Second-order bounds on the C9–C10 π bond order in 1-naphthylamine

1-Naphthylamine, C₁₀H₉N, has the SMILES Nc1cccc2ccccc12, whose order numbers its heavy atoms. It is held planar, with these (y, z) in Å: N1 (−2.10, −1.73), C2 (−0.78, −1.35), C3 (0.22, −2.32), C4 (1.58, −1.97), C5 (1.97, −0.65), C6 (0.99, 0.38), C7 (1.36, 1.75), C8 (0.41, 2.75), C9 (−0.97, 2.41), C10 (−1.36, 1.09), C11 (−0.40, 0.04), H on N1 (−2.85, −1.06), H on N1 (−2.35, −2.71). The other hydrogens lie on the outer bisectors, with C–H = 1.09 Å. Ĥ is the Coulomb Hamiltonian of 8 of its 12 valence π electrons (68 electrons in all are frozen) in 8 orbitals: π₃² π₄² π₅² π₆² of Hartree–Fock (RHF) in 6-31G, and the lowest 4 of the 5 virtual π combinations closest to the STO-3G space. Its rounded integrals define a finite-basis problem, not the continuum one. Energies are in Eh, with totals counted from E(RHF) = −438.224 Eh. The Fock levels are π₃ −0.426 (24% on C4), π₄ −0.351 (24% on C7), π₅ −0.317, π₆ −0.255 (24% on C5), π₇ 0.182, π₈ 0.215 (21% on C6), π₉ 0.301 (19% on C2) and π₁₀ 0.381. Percentages are uncertified weights of orbitals on atoms and, below, of vectors in excitations i → a of the RHF determinant (only the largest are listed).

ψ is the lowest of 1764 ¹A′ states (in Cs), and A is the C9–C10 π bond order, ½(u†v + v†u) summed over spin, for their atomic p_x orbitals u and v. Operators are projected on these states. Atomic orbitals are the valence STO-3G functions, projected on all valence π orbitals, inactive ones included, and Löwdin-orthogonalized. Enclose ⟨A⟩ in ψ with a width quadratic in the error of the trial states φ: configuration interaction with at most a given number of unpaired electrons, the seniority. A sharp floor under the second level may be used. Bounds are rounded outwards. Widths are taken from the printed bounds; other table entries, intermediate steps and diagnostics use unrounded values.

As exceptions, shares of the width and ratios quoted in the text come from the printed numbers. The bound s on the sine of φ's angle to ψ is rounded up.

The one-electron matrix of A has the rounded eigenvalues −0.427, 0 (×6), 0.376, and the frozen electrons add 0.241. Filling the unrounded ones from either end with 4 pairs gives A₋ = −0.62 ≤ A ≤ A₊ = 1. The second ¹A′ level (50% π₆ → π₈), rounded down, is β = 0.182. A verified Cholesky factorization of Ĥ − β plus a rank-one term proves that only ψ lies below it (this step needs the whole matrix, and is not timed below). Let E and a be the means in φ, r = (Ĥ − E)φ, σ = ‖r‖ and f = (A − a)φ. By Temple and Eckart, the sine of φ's angle to ψ is at most s = σ/√(σ² + (β − E)²).

For x ⊥ φ, subtracting [Ĥ, |x⟩⟨φ| − |φ⟩⟨x|] from A leaves ⟨A⟩ unchanged since ψ is an eigenstate (the hypervirial theorem). In φ, the mean becomes a′ = a − 2⟨r, x⟩ and the spread ρ = ‖f − Kx‖, where K is Ĥ − E projected off φ. Splitting ψ along and across φ then puts ⟨A⟩ between a′ ∓ 2sρ + s²(A∓ − a′ ∓ 2σ‖x‖), and solving Kx ≈ f removes the term linear in s.

Seniority 6 has E = −0.0657 and σ = 0.02289, so s = 0.02289/√(0.02289² + 0.2477²) ≈ 0.0921. It has a = 0.7316, ‖f‖ = 0.3495 and ⟨r, f⟩ = 1.14×10⁻⁵. On f, K has mean 0.46854 and root mean square 0.52289, so the best multiple is x = (0.46854/0.52289²) f = 1.71 f, with ρ = 0.3495×√(1 − (0.46854/0.52289)²) ≈ 0.155. With x minimizing ρ among m vectors f, Kf, …:
m | ms | ρ | ‖x‖ | a′ | 2sρ | lower | upper
0 | – | 0.350 | 0 | 0.7316 | 0.0643 | 0.65 | 0.80
1 | 8 | 0.155 | 0.599 | 0.7316 | 0.0286 | 0.691 | 0.763
2 | 15 | 0.0723 | 0.840 | 0.7308 | 0.0133 | 0.705 | 0.747
4 | 22 | 0.0268 | 0.934 | 0.7314 | 0.00493 | 0.714 | 0.739
8 | 32 | 0.00357 | 0.962 | 0.7313 | 0.000658 | 0.718 | 0.735
16 | 48 | 2.42×10⁻⁵ | 0.963 | 0.7313 | 4.45×10⁻⁶ | 0.719 | 0.734

At m = 8 the bounds are 0.7313 − 0.000658 − 0.00846×(1.351 + 0.044) and 0.7313 + 0.000658 + 0.00846×(0.269 + 0.044). The two terms in ρ are then 7.7% of the width, against 86% at m = 0. The last x is 25% π₅ → π₇, 17% π₄ → π₈ and 13% π₆ → π₈, and its largest contribution to a′ − a is −0.00032 (π₃ π₄ π₅ π₆ → π₇ π₈ π₉ π₁₀).

Diagonalization gives 0.731, from which these errors are counted. Each row uses the first m within 15% of its best width (before clipping to A's range), and the last column divides its width by 0.0338, the distance from RHF's 0.7650 to the uncertified true 0.7312 (A₋ or A₊ marks a bound no better than that):
φ | dimension | σ | s | error of a | of the last a′ | width at m = 0 | m used | lower | upper | relative width
RHF | 1 | 0.222 | 0.774 | 0.034 | 0.026 | 1.5 | 1 | −0.5 | A₊ | 44
seniority 0 | 70 | 0.190 | 0.686 | 0.029 | 0.019 | 1.3 | 2 | −0.2 | A₊ | 36
seniority 2 | 630 | 0.178 | 0.650 | 0.022 | 0.017 | 1.2 | 4 | −0.1 | A₊ | 33
seniority 4 | 1470 | 0.0350 | 0.141 | 0.0013 | 0.00028 | 0.24 | 8 | 0.702 | 0.740 | 1.1
seniority 6 | 1750 | 0.0229 | 0.0921 | 0.00042 | 0.00010 | 0.15 | 8 | 0.718 | 0.735 | 0.50

From seniority 0 to seniority 6, s falls 7.4-fold, the plain width 8.7-fold and the corrected one 71-fold. The RHF value, 0.76498, is first excluded by seniority 4, and seniority 6 proves that correlation in this space lowers ⟨A⟩ by 0.030 to 0.046. Of the uncertified shift, −0.0338, changes of occupation (chiefly π₄ −0.040, π₅ −0.055, π₆ −0.069, π₇ +0.073 and π₈ +0.056) supply −0.0259. The other −0.0079 is off-diagonal, A_pq times the density matrix, with its largest terms from π₄–π₆ (2×0.0847×(−0.0122) ≈ −0.0021), π₅–π₇ (2×0.0877×(−0.0116) ≈ −0.0020) and π₃–π₄ (2×0.108×(−0.00716) ≈ −0.0015).